Quantum bond vibrations in a C₂₀H₁₄⁻ skeleton with one five-membered ring, one six-membered ring, one seven-membered ring and one eight-membered ring

In a Su–Schrieffer–Heeger model without Coulomb terms, 21 π electrons in all, each of spin ½, move on 20 carbon atoms, bonded along 1–2–3–4–5–6–7–8–9–10–11–1, 3–9, 6–14–15–16–17–18–19–20–13–14, 7–12–13. The one-electron matrix h has −t on each of the 23 bonds, and each t is the coordinate of its own untruncated oscillator, with the potential (t − 1)²/κ and the quantum ω. In units of an unstrained bond's hopping, κ = 0.8 and ω = 0.1. Enclose the ground energy E, counted from the free oscillators' zero-point energy.

Bounds are rounded outwards (lower ones down, upper ones up), and both terms of a bond's energy are rounded so as to lower it. The tables' gaps come from the printed numbers.

At t = 1, det(x + h) = (x² − 2)²(x¹⁶ − 19x¹⁴ + 141x¹² − 2x¹¹ − 518x¹⁰ + 18x⁹ + 986x⁸ − 48x⁷ − 932x⁶ + 36x⁵ + 388x⁴ + 4x³ − 53x² − 4x + 1). The occupied Hückel levels are −2.482, −2.192, −1.808, −1.565, −1.414, −1.414, −1.076, −0.932, −0.496, −0.108, 0.230, the last singly, which give −26.744. A Lewis structure that doubles 1–2, 3–4, 5–6, 7–12, 8–9, 10–11, 13–20, 14–15, 16–17, at t = 1.8, gives E ≤ −9·2.8 = −25.2.

At any geometry the electrons' energy is at least −tr|X| + μ, with X = h − μ, and tr|X| ≤ tr(A + XA⁻¹X)/2 for every matrix A > 0. That is quadratic in the t's, so H lies above a set of softened harmonic oscillators. For μ = 0 and a diagonal A, each atom adds −A/2. A bond gains −ct², with c the mean of 1/A on its two atoms, and its ground energy is −c/(1 − κc) + (ω/2)(√(1 − κc) − 1).
A = 2.3, as in McClelland's bound, gives E ≥ −20·1.15 − 23(0.6667 + 0.0097) = −38.5572. Better, take A = 2.2 on the 14 atoms with two bonds and 2.6 on the six atoms with three bonds:
nine bonds of type 2–2: c = 5/11, 1 − κc = 7/11, energy −0.7143 − 0.0102
ten bonds of type 2–3: c = 60/143, 1 − κc = 95/143, energy −0.6316 − 0.0093
four bonds of type 3–3: c = 5/13, 1 − κc = 9/13, energy −0.5556 − 0.0084
So E ≥ −(14·2.2 + 6·2.6)/2 − 9·0.7245 − 10·0.6409 − 4·0.564 = −38.3855.

From above, relaxing the bonds to t = 1 + κp, with p the bond order, moves the levels to −3.56, −3.19, −2.68, −2.34, −2.13, −2.06, −1.51, −1.43, −0.77, −0.38, 0.43, at an elastic cost of 6.544. From the unrounded levels, that determinant gives E ≤ −33.147, and mixing in states with one phonon and one electron–hole pair gives E ≤ −33.240 (50 ms). The tables give upper minus lower bound relative to the upper bound's gain over Hückel, here 6.496. The choice A = |X|, with μ at the Fermi level, makes the inequality exact at one geometry, but here μ lies on the half-filled level, so |X| is singular. The first two rows are worked above, and the last bound is a separate certificate with a full matrix A.
A | E ≥ | gap
a number | −38.5572 | 82%
by number of bonds | −38.3855 | 79%
optimized (50 ms) | −33.815 | 8.9%

The optimized A leaves frequencies of 0.23 to 0.83 times ω. Against the determinant it loses 0.668, 32% of that in the potential's minimum and 68% in zero-point energy, while the phonon admixture gains 0.093. Uncertified:
bonds | relaxed t | mean t in the lower bound
1–2 | 1.55 | 1.55
1–11 | 1.48 | 1.48
2–3 | 1.49 | 1.48
3–4 | 1.35 | 1.36
3–9 | 1.40 | 1.40
4–5 | 1.65 | 1.61
5–6 | 1.35 | 1.38
6–7 | 1.34 | 1.32
6–14 | 1.52 | 1.48
7–8 | 1.43 | 1.48
7–12 | 1.48 | 1.44
8–9 | 1.46 | 1.42
9–10 | 1.42 | 1.44
10–11 | 1.58 | 1.56
12–13 | 1.49 | 1.51
13–14 | 1.39 | 1.36
13–20 | 1.34 | 1.34
14–15 | 1.29 | 1.35
15–16 | 1.68 | 1.61
16–17 | 1.32 | 1.38
17–18 | 1.66 | 1.59
18–19 | 1.34 | 1.38
19–20 | 1.64 | 1.60

one change | range of relaxed t | E ≥, optimized A | E ≤ | gap
ω = 0.03 | as above | −33.479 | −33.177 | 4.7%
ω = 0.3 | as above | −34.625 | −33.389 | 19%
ω = 0.5 | as above | −35.337 | −33.511 | 27%
ω = 1 | as above | −36.925 | −33.751 | 45%
κ = 0.1 | 1.04 to 1.07 | −27.678 | −27.554 | 15%
κ = 0.2 | 1.08 to 1.14 | −28.566 | −28.364 | 12%
κ = 0.3 | 1.11 to 1.22 | −29.446 | −29.174 | 11%
κ = 1.2 | 1.39 to 2.07 | −37.335 | −36.569 | 7.8%
κ = 1.5 | 1.44 to 2.36 | −40.007 | −39.096 | 7.4%